The saturation field of a spin-½ Heisenberg strip with two sites and one pentagon per cell

Each cell n ∈ ℤ has spins aₙ and bₙ of length ½ (ħ = 1), and

H = H₀ − h Sᶻ_total, with H₀ = Σₙ [0.75 (aₙ·bₙ + aₙ·aₙ₊₁) + bₙ·bₙ₊₂].

Bracket h_sat, the least h at which the polarized state is a ground state.

Upper bounds are rounded up.

The polarized state has ⟨H₀⟩ = 2 × 0.75 × 1/4 + 1/4 = 0.625 per cell. A magnon (one spin lowered by a step) of momentum k costs an eigenvalue of h + T, where the Hermitian matrix T has

T_aa = −1.125 + 0.75 cos k, T_bb = −1.375 + cos 2k, T_ab = 0.375.

With u = cos k, det(h + T) = h² + 2u²h + 0.75uh − 3.5h + 1.5u³ − 2.25u² − (57/32)u + 81/32. This is h(h − 0.75) at k = 0 and h² − 2.25h + 0.5625 at k = π. Over all k, the largest root in h occurs at k ≈ 0.505π. Below it a magnon lowers the energy, so h_sat ≥ h₁ ≈ 2.479259.

For each spin let ν = ½ − Sᶻ and β = S⁺. Then, summing the quadratic form over sites, H = const + β†(h + T)β + V, with

V = Σₙ [0.75 [ν(aₙ)ν(bₙ) + ν(aₙ)ν(aₙ₊₁)] + ν(bₙ)ν(bₙ₊₂)].

Every part is nonnegative at h₁, so h_sat = h₁ exactly.

For comparison, H is the sum of the translates of

K = (3/8) (a₂·b₂ + a₃·b₃) + (3/4) a₂·a₃ + b₁·b₃ − h[(1/2) (aᶻ₂ + aᶻ₃) + (1/3) (bᶻ₁ + bᶻ₂ + bᶻ₃)],

whose polarized state lies below all its states with 1, 2, 3 and 4 magnons beyond h ≈ 3.3711, 2.445, 1.707 and 0.720 respectively (no larger number needs more than the highest of these), so h_sat ≤ 3.372. Adding to K the best terms that cancel between translates gives 2.47926.

With coupling g on bₙ·bₙ₊₂, the cluster b₁…b₄ confirms each h₁ as h_sat to 0.00001:

g | h₁ | reached at
−1 | (9 + 3√5)/8 ≈ 1.9635 | k = π
0.25 | (9 + 3√5)/8 ≈ 1.9635 | k = π
0.5 | (9 + 3√5)/8 ≈ 1.9635 | k = π
1.5 | 3.4359 | k ≈ 0.501π
2 | 4.4177 | k ≈ 0.500π
3 | 6.4017 | k ≈ 0.500π